Six quantum particles joined as a network of 9 bonds: bounds from springs

Six distinguishable particles of mass 1 move in the one-dimensional continuum at zero total momentum. They are bonded along 13, 14, 15, 16, 23, 24, 34, 45, 56, and H = Σpᵢ²/2mᵢ + Σ_bonds v(r), with ħ = 1. Bound the ground-state energy E for v = ln r and v = r³.

Bounds are rounded outwards (lower ones down, upper ones up), and the constants in their formulas in the safe direction. Percentages come from the printed numbers.

If the kinetic energy is at least Σap², with each p conjugate to its bond, then E is at least the sum of the lowest levels e(a) of ap² + v. The naive split divides each particle's 1/2m equally among its bonds. Any springs kr²/2 on the bonds give a split that wastes nothing: if their ground state has ⟨r²⟩ = (1/2)D on a bond, then a = kD²/2 and p = Σₗ⟨rₗ·r⟩pₗ/⟨r²⟩ (optimized Hall–Post). In the tables D, a and e are rounded down in turn, and sums count each bond of a row. For k = 1 the normal modes' z = ω² solve (z − 3)(z − 5)(z³ − 10z² + 29z − 22) = 0, and are 1.19, 3, 3.47, 5, 5.34, so Σω = ΣD ≈ 9.23.
bonds | naive a | D | a
13, 45 | 1/8 + 1/6 = 7/24 | 1.015840 | 0.515965
14 | 1/8 + 1/8 = 1/4 | 0.928869 | 0.431398
15, 34 | 1/8 + 1/6 = 7/24 | 0.962286 | 0.462997
16, 24 | 1/8 + 1/4 = 3/8 | 1.074735 | 0.577527
23, 56 | 1/4 + 1/6 = 5/12 | 1.098596 | 0.603456

For v = ln r, scaling gives e(a) ≥ −0.529838 + (ln a)/2. The best springs obey k ∝ 1/D, solved by iteration (0.05 s) and rounded.
bond | naive e | e at k = 1 | tuned k | D | a | e
13 (×2) | −1.1460 | −0.8607 | 0.9 | 1.06559 | 0.51096 | −0.8656
14 | −1.2230 | −0.9503 | 1 | 0.95694 | 0.45786 | −0.9205
15 (×2) | −1.1460 | −0.9149 | 0.95 | 1.00980 | 0.48435 | −0.8924
16 (×2) | −1.0203 | −0.8044 | 0.81 | 1.17972 | 0.56365 | −0.8165
23 (×2) | −0.9676 | −0.7824 | 0.79 | 1.21385 | 0.58200 | −0.8005
Summing over bonds gives E ≥ −9.7828 (naive), −7.6751 (k = 1) and −7.6705 (tuned k). Parabolas α + 4.36 kr²/2 that touch v lie above it, so envelope theory gives Σα + (1/2)Σω ≤ −10.5230 + 4.3114 × √4.36, and E ≤ −1.5205. A Gaussian with variances sD has ⟨H⟩ ≤ 1.0779/s + 4.5 ln s − 5.3062, so E ≤ −7.2369 at s = 0.24. Write it as exp(−ρ²/4s). Any function of this hyperradius ρ sees at most −0.86232∇² + 9 ln ρ − 11.589 in 5 dimensions, the operator that reproduces those terms, so E ≤ −7.3728. A sum of 50 Gaussians reaches −7.4941 (13 s).
Thus −7.6705 ≤ E ≤ −7.4941. Relative to ⟨T⟩ = 4.5, the three splits fall short by 51%, 4.0% and 3.9%, and the envelope misses by 133%. Tuning the springs closes 3% of the gap left at k = 1.

For v = r³, scaling gives e(a) ≥ 1.02294 a^(3/5). The best springs obey k ∝ √D, solved by iteration (0.05 s) and rounded.
bond | naive e | e at k = 1 | tuned k | D | a | e
13 (×2) | 0.4884 | 0.687736 | 0.97 | 1.035461 | 0.520007 | 0.690964
14 | 0.4452 | 0.617699 | 0.93 | 0.953256 | 0.422544 | 0.610061
15 (×2) | 0.4884 | 0.644461 | 0.94 | 0.982991 | 0.454147 | 0.637041
16 (×2) | 0.5678 | 0.735857 | 0.99 | 1.083771 | 0.581406 | 0.738818
23 (×2) | 0.6049 | 0.755505 | 1 | 1.104865 | 0.610363 | 0.760681
Summing over bonds gives E ≥ 4.7442 (naive), 6.264817 (k = 1) and 6.265069 (tuned k). Parabolas α + 1.9 kr²/2 that touch v lie below it, so envelope theory gives Σα + (1/2)Σω ≥ −1.0456 + 4.5494 × √1.9, and E ≥ 5.2253. A Gaussian with variances sD has ⟨H⟩ ≤ 1.1374/s + 15.266 s^(3/2), so E ≤ 6.2998 at s = 0.301. Functions of its hyperradius see at most −0.90992∇² + 1.1959 ρ³ in 5 dimensions, so E ≤ 6.2850. A sum of 50 Gaussians reaches 6.2772 (3.0 s).
Thus 6.265069 ≤ E ≤ 6.2772. Relative to the best upper bound, the three splits fall short by 24%, 0.20% and 0.19%, and the envelope misses by 17%. Tuning the springs closes 2% of the gap left at k = 1.